The lowest δ level of He₂³⁺ at R = 9.2, by local energies

In atomic units and in the 3D continuum, one electron has h = −∇²/2 − 2/r₁ − 2/r₂, with the two centres fixed 9.2 apart. Bound its lowest energy E with angular momentum 2 about the axis.

Final and intermediate bounds are rounded outwards (lower ones down, upper ones up), with their coefficients and those of P rounded in the safe direction. Gaps come from the printed bounds.

1. The united atom. Giving the centres 1/2 and 1/2 of the kinetic energy makes h an average of two atoms of charge 4, whose lowest level here has n = 3: E ≥ −4²/18 = −8/9 ≥ −0.888889.

2. Separation. Put ξ = (r₁ + r₂)/9.2, η = (r₂ − r₁)/9.2, x = η² and ψ = ρ²e^(2iφ)·(ξ + c)^σ·e^(−pξ)P(x), with σ = 36.8/(2p) − 3. Then hψ/ψ + 2p²/9.2² = (GP/P − f)/(2r₁r₂), where y = 1/(ξ + c),
f = σ[2pc + σ + 5 − 2(p(c² − 1) + c(σ + 2))y + (σ − 1)(c² − 1)y²] and GP = (1 − x)(p²P − 2P′ − 4xP″) + 12xP′.
By Barta's inequality, P > 0 and GP ≥ P·max f prove that h, at angular momentum 2, is at least −2p²/R², with R the distance between the centres. P comes from the power series, and a polynomial is nonnegative on [0, 1] if its coefficients' running sums are. Here ρ and φ are cylindrical coordinates.
At p = 5.1, σ = 36.8/10.2 − 3 ≈ 0.60784, and c = 0.78 gives f ≤ 8.25 − 0.04y + 0.10y² ≤ 8.26 for 0 < y ≤ 1/1.78.
P = 1 + 8.8x has GP − 8.26P = 0.15 + 253.39x − 228.888x², with running sums 0.15, 253.54, 24.652.
So E ≥ −2·5.1²/9.2² = −2601/4232 ≥ −0.614604.
At p = 4.42, σ = 36.8/8.84 − 3 ≈ 1.1629, and c = 0.7 gives f ≤ 14.363 + 0.094y − 0.096y² ≤ 14.387 for 0 < y ≤ 1/1.7.
P = 1 + 2.5x + 2.3x² has GP − 14.387P = 0.1494 + 0.7371x + 45.80262x² − 44.93372x³, with running sums 0.1494, 0.8865, 46.68912, 1.7554.
So E ≥ −2·4.42²/9.2² ≥ −0.461636.
At p = 4.351, σ = 36.8/8.702 − 3 ≈ 1.2289, and c = 0.69 gives f ≤ 15.0337 + 0.1267y − 0.1473y² ≤ 15.0610 for 0 < y ≤ 1/1.69.
P = 1 + 1.93x + 1.29x² + 0.49x³ has GP − 15.0610P = 0.010201 + 0.07828693x + 0.19534136x² + 9.8151492x³ − 9.27628849x⁴, with running sums 0.010201, 0.08848793, 0.28382929, 10.09897849, 0.82269.
So E ≥ −2·4.351²/9.2² ≥ −0.447335.
At p = 4.343, σ = 36.8/8.686 − 3 ≈ 1.2367, and c = 0.688 gives f ≤ 15.1035 + 0.1495y − 0.1541y² ≤ 15.1398 for 0 < y ≤ 1/1.688.
P = 1 + 1.86x + 1.175x² + 0.386x³ + 0.085x⁴ has GP − 15.1398P = 0.001849 + 0.00099014x + 0.010505435x² − 0.009803861x³ + 1.875760651x⁴ − 1.603240165x⁵, with running sums 0.001849, 0.00283914, 0.013344575, 0.003540714, 1.879301365, 0.2760612.
So E ≥ −2·4.343²/9.2² ≥ −0.445692.

3. A trial state. Take ρ²e^(2iφ)·e^(−3.8ξ)Y with Y = 1 + 2η² + η⁴. The volume element is (ξ² − η²)dξ dη. So for charges Z₁ and Z₂ and a decay rate w in ξ, ⟨h⟩ = 2⟨w²(ξ² − 1) + (1 − η²)Y′²/Y² − R(Z₁ + Z₂)ξ − R(Z₁ − Z₂)η⟩/(R²⟨ξ² − η²⟩), with separate averages over ξ and η. The prefactor is harmonic, so it only changes the weights. The weight (ξ² − 1)²e^(−7.6ξ) on ξ > 1 gives ⟨ξ⟩ ≈ 1.440087 and ⟨ξ²⟩ ≈ 2.136911. Also
Y² = 1 + 4η² + 6η⁴ + 4η⁶ + η⁸ and (1 − η²)Y′² = 16η² + 16η⁴ − 16η⁶ − 16η⁸.
The weight (1 − η²)²Y² has mean 46976/45045 on |η| < 1, and gives ⟨η²⟩ = 97/367 and ⟨(1 − η²)Y′²/Y²⟩ = 472/367. So
⟨h⟩ ≈ 2(3.8²·1.136911 + 1.286104 − 36.8·1.440087)/(9.2²(2.136911 − 0.2643052)), and ⟨h⟩ ≤ −0.445333.

Result: −0.445692 ≤ E ≤ −0.445333. Relative to the trial state's total binding, 0.445333, the gaps are 99.6% (united atom), 38.0% (P of degree 1), 3.7% (P of degree 2), 0.45% (P of degree 3) and 0.081% (P of degree 4). Numerical separation gives −0.445491 (uncertified), 0.000201 above the lower bound and 0.000158 below the upper. At p = 4.343, the best functions of ξ and η would have max f ≈ 15.13924 and min GP/P ≈ 15.15504 (uncertified), where the proof has 15.1398 for both.
With the centres' own energy 4/9.2, the total lies between −0.010910 and −0.010550, at least 0.211312 above the separated limit −2/9.

Second case. The lowest δ level of Li₂⁵⁺ at R = 2.5, by local energies. One electron has h = −∇²/2 − 3/r₁ − 3/r₂, with the two centres fixed 2.5 apart.

1. The united atom. Giving the centres 1/2 and 1/2 of the kinetic energy makes h an average of two atoms of charge 6, whose lowest level here has n = 3: E ≥ −6²/18 = −2.

2. Separation. Put ξ = (r₁ + r₂)/2.5, η = (r₂ − r₁)/2.5, x = η² and ψ = ρ²e^(2iφ)·(ξ + c)^σ·e^(−pξ)P(x), with σ = 15/(2p) − 3. Then hψ/ψ + 2p²/2.5² = (GP/P − f)/(2r₁r₂), where y = 1/(ξ + c),
f = σ[2pc + σ + 5 − 2(p(c² − 1) + c(σ + 2))y + (σ − 1)(c² − 1)y²] and GP = (1 − x)(p²P − 2P′ − 4xP″) + 12xP′.
At p = 2.169, σ = 15/4.338 − 3 ≈ 0.45781, and c = 0.604 gives f ≤ 3.6983 − 0.0977y + 0.1577y² ≤ 3.6987 for 0 < y ≤ 1/1.604.
P = 1 + 0.5x has GP − 3.6987P = 0.005861 + 2.7983695x − 2.3522805x², with running sums 0.005861, 2.8042305, 0.45195.
So E ≥ −2·2.169²/2.5² ≥ −1.50546.
At p = 2.152, σ = 15/4.304 − 3 ≈ 0.48513, and c = 0.598 gives f ≤ 3.9097 − 0.1005y + 0.1605y² ≤ 3.9097 for 0 < y ≤ 1/1.598.
P = 1 + 0.36x + 0.05x² has GP − 3.9097P = 0.001404 + 0.06860144x + 0.16887276x² − 0.2315552x³, with running sums 0.001404, 0.07000544, 0.2388782, 0.007323.
So E ≥ −2·2.152²/2.5² ≥ −1.48196.

3. A trial state. Take ρ²e^(2iφ)·e^(−2ξ)Y with Y = 1 + 0.4η². The weight (ξ² − 1)²e^(−4ξ) on ξ > 1 gives ⟨ξ⟩ = 235/124 and ⟨ξ²⟩ = 953/248. Also
Y² = 1 + 0.8η² + 0.16η⁴ and (1 − η²)Y′² = 0.64η² − 0.64η⁴.
The weight (1 − η²)²Y² has mean 4712/7875 on |η| < 1, and gives ⟨η²⟩ = 1065/6479 and ⟨(1 − η²)Y′²/Y²⟩ = 32/589. So
⟨h⟩ ≈ 2(2²·2.842742 + 0.05432937 − 15·1.895161)/(2.5²(3.842742 − 0.1643772)), and ⟨h⟩ ≤ −1.47910.

Result: −1.48196 ≤ E ≤ −1.4791. Relative to the trial state's total binding, 1.4791, the gaps are 35.2% (united atom), 1.8% (P of degree 1) and 0.19% (P of degree 2). Numerical separation gives −1.47959 (uncertified). At p = 2.152, the best functions of ξ and η would have max f ≈ 3.89637 and min GP/P ≈ 3.92397 (uncertified), where the proof has 3.9097 for both.
With the centres' own energy 9/2.5, the total lies between 2.11804 and 2.1209, at least 2.61804 above the separated limit −1/2.

Third case. One electron has h = −∇²/2 − 3/r₁ − 3/r₂, with the two centres fixed 6.3 apart.

1. The united atom. As in the last case.

2. Separation. Put ξ = (r₁ + r₂)/6.3, η = (r₂ − r₁)/6.3, x = η² and ψ = ρ²e^(2iφ)·(ξ + c)^σ·e^(−pξ)P(x), with σ = 37.8/(2p) − 3. Then hψ/ψ + 2p²/6.3² = (GP/P − f)/(2r₁r₂), where y = 1/(ξ + c),
f = σ[2pc + σ + 5 − 2(p(c² − 1) + c(σ + 2))y + (σ − 1)(c² − 1)y²] and GP = (1 − x)(p²P − 2P′ − 4xP″) + 12xP′.
At p = 5.2, σ = 37.8/10.4 − 3 ≈ 0.63462, and c = 0.78 gives f ≤ 8.73 − 0.02y + 0.10y² ≤ 8.76 for 0 < y ≤ 1/1.78.
P = 1 + 9.1x has GP − 8.76P = 0.08 + 266.708x − 246.064x², with running sums 0.08, 266.788, 20.724.
So E ≥ −2·5.2²/6.3² = −5408/3969 ≥ −1.36256.
At p = 4.51, σ = 37.8/9.02 − 3 ≈ 1.1907, and c = 0.7 gives f ≤ 14.890 + 0.159y − 0.115y² ≤ 14.944 for 0 < y ≤ 1/1.7.
P = 1 + 2.6x + 2.5x² has GP − 14.944P = 0.1961 + 0.08976x + 50.60599x² − 50.85025x³, with running sums 0.1961, 0.28586, 50.89185, 0.0416.
So E ≥ −2·4.51²/6.3² ≥ −1.02495.
At p = 4.439, σ = 37.8/8.878 − 3 ≈ 1.2577, and c = 0.691 gives f ≤ 15.5862 + 0.1721y − 0.1693y² ≤ 15.6300 for 0 < y ≤ 1/1.691.
P = 1 + 2.03x + 1.41x² + 0.55x³ has GP − 15.6300P = 0.014721 + 0.06696263x + 0.00477298x² + 10.75743994x³ − 10.83759655x⁴, with running sums 0.014721, 0.08168363, 0.08645661, 10.84389655, 0.0063.
So E ≥ −2·4.439²/6.3² ≥ −0.99294.
At p = 4.432, σ = 37.8/8.864 − 3 ≈ 1.2644, and c = 0.69 gives f ≤ 15.6546 + 0.1757y − 0.1751y² ≤ 15.6987 for 0 < y ≤ 1/1.69.
P = 1 + 1.971x + 1.31x² + 0.453x³ + 0.106x⁴ has GP − 15.6987P = 0.001924 + 0.004850204x + 0.020928536x² + 0.016760132x³ + 2.543947272x⁴ − 2.082118144x⁵, with running sums 0.001924, 0.006774204, 0.02770274, 0.044462872, 2.588410144, 0.506292.
So E ≥ −2·4.432²/6.3² ≥ −0.98981.

3. A trial state. Take ρ²e^(2iφ)·e^(−3.9ξ)Y with Y = 1 + 2η² + 2η⁴. The weight (ξ² − 1)²e^(−7.8ξ) on ξ > 1 gives ⟨ξ⟩ = 40483/28353 and ⟨ξ²⟩ ≈ 2.098324. Also
Y² = 1 + 4η² + 8η⁴ + 8η⁶ + 4η⁸ and (1 − η²)Y′² = 16η² + 48η⁴ − 64η⁸.
The weight (1 − η²)²Y² has mean 4744/4095 on |η| < 1, and gives ⟨η²⟩ = 1885/6523 and ⟨(1 − η²)Y′²/Y²⟩ = 11488/6523. So
⟨h⟩ ≈ 2(3.9²·1.098324 + 1.761153 − 37.8·1.427821)/(6.3²(2.098324 − 0.2889775)), and ⟨h⟩ ≤ −0.98881.

Result: −0.98981 ≤ E ≤ −0.98881. Relative to the trial state's total binding, 0.98881, the gaps are 102% (united atom), 37.8% (P of degree 1), 3.7% (P of degree 2), 0.42% (P of degree 3) and 0.10% (P of degree 4). Numerical separation gives −0.98916 (uncertified). At p = 4.432, the best functions of ξ and η would have max f ≈ 15.69802 and min GP/P ≈ 15.72147 (uncertified), where the proof has 15.6987 for both.
With the centres' own energy 9/6.3, the total lies between 0.43876 and 0.43977, at least 0.93876 above the separated limit −1/2.